Hydrogen in a lens-shaped cavity and an electric field

Hard paraboloids keep an electron to r + z < 3 and r − z < 6, with H = −½∇² − 1/r + 0.2z, in atomic units. Enclose E, the lowest level with L_z = 2, in the 3D continuum.

Bounds are rounded outwards (lower ones down, upper ones up), as are the least and greatest ratios before they are added. Gaps come from the printed numbers.

The cavity runs from z = −3 to 1.5, so the free atom gives E ≥ −1/18 − 0.6.

With ξ = r + z, η = r − z and ψ = (x + iy)² f(ξ)g(η), r(H − ε)ψ/ψ = α(ξ) + β(η) − 1, where
  αf = −ξf″ − 3f′ + (0.05ξ² − ½εξ)f,
  βg = −ηg″ − 3g′ + (−0.05η² − ½εη)g.
For positive f and g that vanish at the wall, min α + min β ≥ 1 proves E ≥ ε, and max α + max β ≤ 1 proves E ≤ ε, since (H − ε)ψ/ψ then has one sign (Barta). Put ξ = 3t in f and η = 6t in g, with derivatives in t from now on. When a quotient's numerator and denominator are expanded in t^j(1 − t)^(n − j), it is a weighted mean of the ratios of their coefficients.

At ε = 0.8:
  αf = −(1/3)t f″ − f′ − (1.2t − 0.45t²)f, and a finite α needs f″(1) = −3f′(1),
  f = (1 − t)(6 − 5t + t²) = 6 − 11t + 6t² − t³,
  α = (11 − 12.2t + 8.7t² − 3.45t³ + 0.45t⁴)/(6 − 5t + t²),
  with ratios 11/6 ≈ 1.8333, 31.8/19 ≈ 1.6737, 38.1/22 ≈ 1.7318, 21.35/11 ≈ 1.9409, 4.5/2 ≈ 2.2500.
  15βg = −2.5t g″ − 7.5g′ − (36t + 27t²)g, and a finite β needs g″(1) = −3g′(1),
  g = (1 − t)(3 + 5t − 3t³ − 3t⁴ + 2t⁵) = 3 + 2t − 5t² − 3t³ + 5t⁵ − 2t⁶,
  β = (−15 − 23t − 63.5t² + 62.5t³ − 132t⁴ + 189t⁵ + 9t⁶ − 54t⁷)/[15(3 + 5t − 3t³ − 3t⁴ + 2t⁵)],
  with ratios −15/45 ≈ −0.3333, −128/390 ≈ −0.3282, −516.5/1395 ≈ −0.3703, −1125/2655 ≈ −0.4237, −1502/2850 ≈ −0.5270, −1127/1695 ≈ −0.6649, −319.5/510 ≈ −0.6265, −27/60 ≈ −0.4500.
Since 1.673 − 0.665 > 1, E ≥ 0.8.

At ε = 1.1:
  αf = −(1/3)t f″ − f′ − (1.65t − 0.45t²)f,
  f = (1 − t)(6 − 5t + t²) = 6 − 11t + 6t² − t³,
  α = (11 − 14.9t + 10.95t² − 3.9t³ + 0.45t⁴)/(6 − 5t + t²),
  with ratios 11/6 ≈ 1.833, 29.1/19 ≈ 1.532, 32.25/22 ≈ 1.466, 17.3/11 ≈ 1.573, 3.6/2 ≈ 1.800.
  15βg = −2.5t g″ − 7.5g′ − (49.5t + 27t²)g,
  g = (1 − t)(3 + 10t + 9t² − 7t³ − 16t⁴ + 9t⁵) = 3 + 7t − t² − 16t³ − 9t⁴ + 25t⁵ − 9t⁶,
  β = (−52.5 − 181t − 8.5t² + 392t³ − 976.5t⁴ + 981t⁵ − 13.5t⁶ − 243t⁷)/[15(3 + 10t + 9t² − 7t³ − 16t⁴ + 9t⁵)],
  with ratios −52.5/45 ≈ −1.167, −548.5/465 ≈ −1.180, −2197/1980 ≈ −1.110, −4203/4395 ≈ −0.956, −4951/5265 ≈ −0.940, −3499/3330 ≈ −1.051, −909/1020 ≈ −0.891, −102/120 ≈ −0.850.
Since 1.84 − 0.85 < 1, E ≤ 1.1.

Polynomials fitted to flatten α and β do better, and are checked exactly. Numerical solutions guide the fits and each ε. The ranges are taken at ε ≈ E, and gaps are relative to the rise 0.985 above the free level. Degree 2 gave no enclosure.
degree | range of α | range of β | lower | upper | relative gap | seconds
3 | 0.21 | 0.61 | 0.76 | 1.45 | 0.70 | 0.2
4 | 0.076 | 0.48 | 0.81 | 1.16 | 0.36 | 0.2
6 | 7.0e-4 | 0.014 | 0.9260 | 0.9329 | 0.0070 | 0.1
8 | 7.2e-7 | 5.3e-4 | 0.92940 | 0.92965 | 2.5e-4 | 0.2
11 | 8.1e-10 | 8.1e-7 | 0.92952734 | 0.92952771 | 3.8e-7 | 0.2
15 | 2.8e-14 | 5.2e-10 | 0.92952752570 | 0.92952752595 | 2.5e-10 | 0.3
α and β approach the separation constants 1.709 and −0.709 (uncertified).

Varying the coefficient of z:
coefficient of z | lower | upper
−0.2 | 1.318645 | 1.318646
0 | 1.134050 | 1.134051
0.2 | 0.929527 | 0.929528
0.4 | 0.706711 | 0.706712
E is concave in that coefficient, so at 0.2 the chords give −1.115 ≤ ⟨z⟩ ≤ −1.022.